A ±J spin glass on the checkerboard lattice, repeating every 18 sites

The infinite checkerboard lattice consists of the integer points (x, y) with x + y odd, with metric R² = x² + y². Only symmetries that also keep the grid of points with x and y both even count. Spins σ = ±1 have H = −Σ J σσ′, with bonds on the pairs at R² = 2 and those at 4 with a grid point at their midpoint. The couplings have periods (6,0) and (0,6). A cell's sites are a (1,0), b (3,0), c (5,0), d (0,1), e (2,1), f (4,1), g (1,2), h (3,2), i (5,2), j (0,3), k (2,3), l (4,3), m (1,4), n (3,4), o (5,4), p (0,5), q (2,5), r (4,5). Two letters name a bond, which may cross into the next cell. Unless listed, J = 1.

Sample 1: J = −1 on ab, ap, be, bf, cr, dp, fh, gi, km, lr, mp, mq, nr.
Sample 2: J = −1 on ab, ad, ap, aq, bc, be, bf, bq, cd, cf, fh, hi, hk, ij, kn, ln, lo, lr, mp, nr.
Sample 3: J = −1 on ac, ae, be, dj, fh, fl, gj, ij, jp, km, ln, lr, no, nr.
Sample 4: J = −1 on ad, ap, be, bf, cp, eg, eh, gi, gj, hi, hk, hl, il, jo, jp, mo, mp, nq, nr, or.

Bound each sample's ground-state energy per cell, E₀, over all configurations of the infinite lattice.

Per cell, E = −S + 2W, where S is the sum of the strengths |J|, and W is that sum over the broken (positive) terms. A loop with a negative product of J is frustrated: it must break a bond. If such loops are weighted so that those through each term add to at most its strength, their total weight is at most W. Those tried here repeat no letter, and loops must close in the infinite lattice.

Sample 1 has S = 54. Its shortest candidates have 3 terms (abq, acp, bcf, bcr, beq, bfr, cdp, cfr, dgi, fhi, fhl, gij, jmp, kmn, lor, mnq, mop, nor), and the best weights give W ≥ 9. Breaking bc, bq, cp, fh, fr, gi, mn, mp, or in every cell would pay for these, but gives gjmk no break. Allowing up to 4, 5, 6 terms (37, 61, 211 candidates) gives 10, 10, 11.
The certificate puts weight 1 on abq, bfr, cdp, dgi, fhl, lor, mnq, gjmk, jomp, acrnop, bcfihe. So E₀ ≥ −54 + 2·11 = −32.
Setting σ = +1 only on b, m, r breaks ap, bc, bq, dp, fh, fr, gi, jm, mn, mo, or, so W = 11 and E₀ = −32. The shortest loops proved 82% of W. A ground state can break terms with spare strength only at zero density, and here these are ad, ae, dj, eg, ek, eq, gh, hk, ij, il, kn, kq, ln.

Sample 2 has S = 54. Its shortest candidates have 3 terms (abq, acp, aeq, bcf, bcr, bfr, cdp, cfr, dij, ehk, fhl, ghk, gij, hil, jmp, kmn, knq, lnr, mop, nor), and the best weights give W ≥ 10. Breaking aq, bc, cp, fr, hk, hl, ij, kn, mp, nr in every cell would pay for these, but gives adge no break. Allowing up to 4, 5, 6, 7 terms (40, 78, 232, 730 candidates) gives 11, 38/3, 38/3, 13.
The certificate puts weight 1 on abq, acp, ghk, gij, kmn, mop, nor, adge, diloj; 1/2 on bcf, bcr, cfr, fhl, fihl, behif, beqnlr, ehfrlnq. So E₀ ≥ −54 + 2·13 = −28.
Setting σ = +1 only on b, d, f, i, l, and reversing all spins with each step of (0,6), breaks bf, bq, cp, cr, dg, dj, eq, gi, hk, hl, kn, mp, nr, so W = 13 and E₀ = −28. The shortest loops proved 77% of W. Strength is spare on cd, dp, ek, jm, jp, kq, mq.

Sample 3 has S = 54. Its shortest candidates have 3 terms (acd, acp, aeq, beq, fhi, fil, jmp, jop, kmn, kmq, lnr, lor), and the best weights give W ≥ 6. Breaking ac, eq, fi, jp, km, lr in every cell would pay for these, but gives adge no break. Allowing up to 4, 5 terms (28, 66 candidates) gives 9, 10.
The certificate puts weight 1 on acp, beq, fil, jmp, kmq, lor, adge, hknl, abrnq, cdihf. So E₀ ≥ −54 + 2·10 = −34.
Setting σ = −1 only on d, e, g, h, k, l, o, r, and reversing all spins with each step of (6,0) or (0,6), breaks ad, ap, aq, bq, hi, il, jp, kn, kq, lr, so W = 10 and E₀ = −34. The shortest loops proved 60% of W. Strength is spare on bc, bf, cr, dj, dp, eh, ek, fr, gh, gi, gj, gk, ij, jo, mn, mo, no, op.

Sample 4 has S = 54. Its shortest candidates have 3 terms (abe, acd, bcf, beq, bfr, cdp, dgi, dgj, egk, fhi, fhl, fil, ghk, hil, knq, lnr, lor, mnq), and the best weights give W ≥ 9. Breaking be, bf, cd, dg, fh, gk, il, lr, nq in every cell would pay for these, but gives adige no break. Allowing up to 4, 5 terms (34, 68 candidates) gives 9, 11.
The certificate puts weight 1 on bcf, cdp, dgj, fil, ghk, knq, abeq, lnor, adige, bqmnr, hijol. So E₀ ≥ −54 + 2·11 = −32.
Setting σ = +1 only on d, e, i, j, k, m, q, r, and reversing all spins with each step of (0,6), breaks ae, bf, cd, dg, eq, fi, gk, hl, kn, lr, mn, so W = 11 and E₀ = −32. The shortest loops proved 82% of W. Strength is spare on ac, ap, cr, eh, ek, fh, fr, jm, jp, km, mo, mp, op.

All this took 2 s.